Bounds on the charge dispersion of a superconducting island with Josephson energy 6 cos φ + 15 cos 6φ

A superconducting island has H = 4(n − g)² + V in units of its charging energy e²/2C, with V = 6 cos φ + 15 cos 6φ. The phase φ has period 2π, and n = −i d/dφ counts Cooper pairs, with no cut-off. The offset charge is g. Bound the charge dispersion, Δ, which is the ground energy at g = ½ minus that at g = 0.

Bounds, including derived ones, are rounded outwards (lower ones down, upper ones up). The relative width of Δ's interval comes from the printed numbers.

Gauging g away makes ψ periodic at g = 0 and antiperiodic at g = ½. Let E₀ be the lowest periodic level, and E₊ and E₋ the lowest even and odd antiperiodic ones, so that Δ = min(E₊, E₋) − E₀. In z = cos φ, V = 480z⁶ − 720z⁴ + 270z² + 6z − 15. Each of these states has the sign of a known function G, so μₜ = ∫zᵗ Gψ dφ are moments of a positive measure (Handy and Bessis). Write (H − E)Gh = GR, with primes for d/dz. Then ∫GRψ = 0 for h = zᵗ is their recursion, and their Hankel minors are nonnegative.
For E₀, with G = 1 and μ₀ = 1:
  R = (4z² − 4)h″ + 4zh′ + (480z⁶ − 720z⁴ + 270z² + 6z − 15 − E)h
  480μₜ₊₆ − 720μₜ₊₄ + 270μₜ₊₂ + 6μₜ₊₁ + [(4t² − 15) − E]μₜ − 4t(t − 1)μₜ₋₂ = 0
  μ₆ = (15 + E − 6μ₁ − 270μ₂ + 720μ₄)/480
  μ₇ = (11μ₁ + Eμ₁ − 6μ₂ − 270μ₃ + 720μ₅)/480
  μ₈ = (61 + 3E − 18μ₁ − 812μ₂ + 2Eμ₂ − 12μ₃ + 1620μ₄)/960
  μ₄μ₆ − μ₅² = (15μ₄ + Eμ₄ − 6μ₁μ₄ − 270μ₂μ₄ + 720μ₄² − 480μ₅²)/480 ≥ 0
For E₊, with G = cos(φ/2) and μ₀ = 1:
  R = (4z² − 4)h″ + (8z − 4)h′ + (480z⁶ − 720z⁴ + 270z² + 6z − 14 − E)h
  480μₜ₊₆ − 720μₜ₊₄ + 270μₜ₊₂ + 6μₜ₊₁ + [2(2t² + 2t − 7) − E]μₜ − 4tμₜ₋₁ − 4t(t − 1)μₜ₋₂ = 0
  μ₆ = (14 + E − 6μ₁ − 270μ₂ + 720μ₄)/480
  μ₇ = (4 + 6μ₁ + Eμ₁ − 6μ₂ − 270μ₃ + 720μ₅)/480
  μ₈ = (58 + 3E − 2μ₁ − 830μ₂ + 2Eμ₂ − 12μ₃ + 1620μ₄)/960
  μ₄μ₆ − μ₅² = (14μ₄ + Eμ₄ − 6μ₁μ₄ − 270μ₂μ₄ + 720μ₄² − 480μ₅²)/480 ≥ 0
For E₋, with G = sin(φ/2) and μ₀ = 1:
  R = (4z² − 4)h″ + (8z + 4)h′ + (480z⁶ − 720z⁴ + 270z² + 6z − 14 − E)h
  480μₜ₊₆ − 720μₜ₊₄ + 270μₜ₊₂ + 6μₜ₊₁ + [2(2t² + 2t − 7) − E]μₜ + 4tμₜ₋₁ − 4t(t − 1)μₜ₋₂ = 0
  μ₆ = (14 + E − 6μ₁ − 270μ₂ + 720μ₄)/480
  μ₇ = (−4 + 6μ₁ + Eμ₁ − 6μ₂ − 270μ₃ + 720μ₅)/480
  μ₈ = (58 + 3E − 34μ₁ − 830μ₂ + 2Eμ₂ − 12μ₃ + 1620μ₄)/960
  μ₄μ₆ − μ₅² = (14μ₄ + Eμ₄ − 6μ₁μ₄ − 270μ₂μ₄ + 720μ₄² − 480μ₅²)/480 ≥ 0

An h with R > 0 contradicts this, and so excludes E. For G = 1 and E = −2.5,
  h = z⁸ − 30z⁷ + 30z⁶ + 38z⁵ − 45.7z⁴ − 7z³ + 13.7z² + 9.6z − 9.2
  h′ = 8z⁷ − 210z⁶ + 180z⁵ + 190z⁴ − 182.8z³ − 21z² + 27.4z + 9.6
  h″ = 56z⁶ − 1260z⁵ + 900z⁴ + 760z³ − 548.4z² − 42z + 27.4
  R = 480z¹⁴ − 14400z¹³ + 13680z¹² + 39840z¹¹ − 43266z¹⁰ − 38814z⁹ + 47643.5z⁸ + 14583z⁷ − 22670z⁶ − 711.2z⁵ + 4327.45z⁴ − 530.3z³ − 184.85z² + 31.2z + 5.4
R is positive for −1 < z < 1, with minimum 0.32 at z ≈ −0.151. Here h changes sign at z ≈ 0.912. Kept only where h < 0, so that hR < 0, the test function is a trial state of energy below E, so E₀ < −2.5.
For G = sin(φ/2) and E = −4.8,
  h = −z⁸ + 50z⁷ − 100z⁶ − 30z⁵ + 180z⁴ − 57z² − 9z + 41.8
  h′ = −8z⁷ + 350z⁶ − 600z⁵ − 150z⁴ + 720z³ − 114z − 9
  h″ = −56z⁶ + 2100z⁵ − 3000z⁴ − 600z³ + 2160z² − 114
  R = −480z¹⁴ + 24000z¹³ − 47280z¹² − 50400z¹¹ + 158130z¹⁰ + 35094z⁹ − 183938.8z⁸ − 2312z⁷ + 95268z⁶ − 6564z⁵ − 21342z⁴ + 2508z³ + 1748.4z² − 194.4z + 35.44
R is positive for −1 < z < 1, with minimum 3.7 at z ≈ −0.866. As h > 0 too, the local energy E + R/h exceeds E, and E₋ > −4.8 (Barta).
The table has the best bounds found as more moments are used, each with an exactly checked h. Diagonalization guides the search for E.

moments up to | E₀ | E₊ | E₋ | Δ | seconds
z⁶ | [−20.3, 21.1] | [−19.4, 22.1] | [−19.3, 22.2] | ≤ 42.4 | 0.1
z⁸ | [−17.9, 12.5] | [−12.6, 17.6] | [−17.8, 12.3] | ≤ 30.2 | 0.1
z¹⁰ | [−17.9, 12.3] | [−11.5, 17.2] | [−17.2, 11.7] | ≤ 29.6 | 0.1
z¹² | [−5.9, 3.5] | [−1.3, 5.0] | [−5.1, −0.7] | ≤ 5.2 | 0.2
z¹⁶ | [−4.5, −2.8] | [0.9, 2.4] | [−4.3, −2.8] | ≤ 1.7 | 0.2
z²⁰ | [−3.655, −3.632] | [1.651, 1.677] | [−3.610, −3.586] | [0.022, 0.069] | 0.3
z²⁴ | [−3.6453, −3.6416] | [1.6631, 1.6664] | [−3.5986, −3.5973] | [0.043, 0.048] | 0.5
z²⁸ | [−3.64355, −3.64340] | [1.66462, 1.66473] | [−3.59799, −3.59788] | [0.04541, 0.04567] | 0.7
z³² | [−3.64347410, −3.64347361] | [1.66467418, 1.66467473] | [−3.59793486, −3.59793437] | [0.04553875, 0.04553973] | 1

The last interval for Δ has a width of 2.2×10⁻⁵ times its midpoint. At g = ½ the ground state is odd about φ = 0 in this gauge, and the first excitation energy lies in [5.26260855, 5.26260959].

The same method gives Δ as the capacitance is scaled, with V and the unit of energy kept.

factor | Δ
0.5 | [0.40144, 0.40166]
1 | [0.04553875, 0.04553973]
2 | [0.001725762, 0.001725805]
3 | [0.00011027, 0.00011052]